A Jastrow factor for the transverse-field Ising model on an infinite stub chain

Each site has a spin ½ with Pauli matrices X, Y, Z, and a string is a product of these. H is the sum of h over all shifts of the site numbers by multiples of 3. Enclose the ground-state energy per cell, e₀, for
  (a) h = Z₁Z₂ + Z₁Z₃ + Z₃Z₄ − 3X₁ − 3X₂ − 4X₃
  (b) h = Z₁Z₂ + 3Z₁Z₃ + Z₃Z₄ − 2X₁ − 3X₂ − 2X₃
  (c) h = Z₁Z₂ + 2Z₁Z₃ + Z₃Z₄ − X₁ − 5X₂ − X₃

Bounds are rounded outwards (lower ones down, upper ones up). Percentages come from the rounded numbers as printed.

(a) Call a bond broken if its ZZ term is positive, and let ψ be the product of a factor x for each broken bond. No off-diagonal element of H is positive, so the least value of Hψ/ψ is a lower bound (Barta). Flipping a spin multiplies ψ by x for each of its bonds that breaks, and by 1/x for each that heals. Divide the size of each ZZ coupling into shares for its first and second site. Then Hψ/ψ is a sum over sites of a field term, the coefficient of X times those factors, and a bond term, the shares of the broken bonds minus those of the others. Each site can be minimized separately. Take
bond | x | shares of its two sites
1–2 | 4/5 | 1/2, 1/2
1–3 | 7/8 | 1/2, 1/2
3–4 | 7/8 | 1/2, 1/2
Each line names a site's bonds, up to shifts, and gives its field term plus its bond term for every pattern, in binary order with 1 for broken (00, 01, 10, 11 for two bonds):
  site 1 (3–4, 1–2, 1–3), x = (7/8, 4/5, 7/8), shares (1/2, 1/2, 1/2): −147/80 − 3/2, −12/5 − 1/2, −735/256 − 1/2, −15/4 + 1/2, −12/5 − 1/2, −768/245 + 1/2, −15/4 + 1/2, −240/49 + 3/2; least −333/98
  site 2 (1–2), x = (4/5), shares (1/2): −12/5 − 1/2, −15/4 + 1/2; least −13/4
  site 3 (1–3, 3–4), x = (7/8, 7/8), shares (1/2, 1/2): −49/16 − 1, −4, −4, −256/49 + 1; least −207/49
So e₀ ≥ −333/98 − 13/4 − 207/49 = −2131/196 ≥ −10.8725.

For an upper bound, take the state (unnormalized, with Z = 1 on ↑), repeated every three sites:
  5|↑↑↑⟩ + 6|↑↑↓⟩ + 6|↑↓↑⟩ + 7|↑↓↓⟩ + 7|↓↑↑⟩ + 6|↓↑↓⟩ + 6|↓↓↑⟩ + 5|↓↓↓⟩ on sites 1, 2 and 3, with ⟨X₁⟩ = 71/73, ⟨Z₁⟩ = ⟨Z₃⟩ = 0, ⟨X₂⟩ = ⟨X₃⟩ = 72/73, ⟨Z₁Z₂⟩ = ⟨Z₁Z₃⟩ = −12/73
A term's mean is the product of its parts' means in the blocks. This gives ⟨h⟩ = −12/73 − 12/73 − 3·(71/73) − 3·(72/73) − 4·(72/73) = −741/73 ≤ −10.1506.

Hence −10.8725 ≤ e₀ ≤ −10.1506, a gap of 7.1% of the trial energy's depth below the spectrum's mean (at 0). A ring of 12 sites gives −10.228 (uncertified).

(b) Take
bond | x | shares of its two sites
1–2 | 4/5 | 1/4, 3/4
1–3 | 3/5 | 7/4, 5/4
3–4 | 3/4 | 1/2, 1/2
The site terms are
  site 1 (3–4, 1–2, 1–3), x = (3/4, 4/5, 3/5), shares (1/2, 1/4, 7/4): −18/25 − 5/2, −2 + 1, −9/8 − 2, −25/8 + 3/2, −32/25 − 3/2, −32/9 + 2, −2 − 1, −50/9 + 5/2; least −161/50
  site 2 (1–2), x = (4/5), shares (3/4): −12/5 − 3/4, −15/4 + 3/4; least −63/20
  site 3 (1–3, 3–4), x = (3/5, 3/4), shares (5/4, 1/2): −9/10 − 7/4, −8/5 − 3/4, −5/2 + 3/4, −40/9 + 7/4; least −97/36
So e₀ ≥ −161/50 − 63/20 − 97/36 = −4079/450 ≥ −9.0645.

For an upper bound, take the state, repeated every three sites:
  |↑↑↑⟩ + |↑↑↓⟩ + |↑↓↑⟩ + |↑↓↓⟩ + 4|↓↑↑⟩ + |↓↑↓⟩ + 3|↓↓↑⟩ + |↓↓↓⟩ on sites 1, 2 and 3, with ⟨X₁⟩ = ⟨X₃⟩ = 18/31, ⟨Z₁⟩ = ⟨Z₁Z₃⟩ = −23/31, ⟨X₂⟩ = 30/31, ⟨Z₃⟩ = 23/31, ⟨Z₁Z₂⟩ = −7/31
This gives ⟨h⟩ = −7/31 + 3·(−23/31) + (23/31)·(−23/31) − 2·(18/31) − 3·(30/31) − 2·(18/31) = −7907/961 ≤ −8.2278.

Hence −9.0645 ≤ e₀ ≤ −8.2278, a gap of 10% of the trial energy's depth below the spectrum's mean (at 0). A ring of 12 sites gives −8.337.

(c) Take
bond | x | shares of its two sites
1–2 | 4/5 | 0, 1
1–3 | 3/5 | 5/4, 3/4
3–4 | 3/5 | 1/2, 1/2
The site terms are
  site 1 (3–4, 1–2, 1–3), x = (3/5, 4/5, 3/5), shares (1/2, 0, 5/4): −36/125 − 7/4, −4/5 + 3/4, −9/20 − 7/4, −5/4 + 3/4, −4/5 − 3/4, −20/9 + 7/4, −5/4 − 3/4, −125/36 + 7/4; least −11/5
  site 2 (1–2), x = (4/5), shares (1): −4 − 1, −25/4 + 1; least −21/4
  site 3 (1–3, 3–4), x = (3/5, 3/5), shares (3/4, 1/2): −9/25 − 5/4, −1 − 1/4, −1 + 1/4, −25/9 + 5/4; least −161/100
So e₀ ≥ −11/5 − 21/4 − 161/100 = −9.06.

For an upper bound, take these blocks side by side, repeated every three sites:
  |↑⟩ + 6|↓⟩ on site 1, with ⟨X₁⟩ = 12/37, ⟨Z₁⟩ = −35/37
  5|↑⟩ + 4|↓⟩ on site 2, with ⟨X₂⟩ = 40/41, ⟨Z₂⟩ = 9/41
  6|↑⟩ + |↓⟩ on site 3, with ⟨X₃⟩ = 12/37, ⟨Z₃⟩ = 35/37
This gives ⟨h⟩ = (−35/37)·(9/41) + 2·(−35/37)·(35/37) + (35/37)·(−35/37) − 12/37 − 5·(40/41) − 12/37 ≤ −8.4187.

Hence −9.06 ≤ e₀ ≤ −8.4187, a gap of 7.6% of the trial energy's depth below the spectrum's mean (at 0). A ring of 12 sites gives −8.446.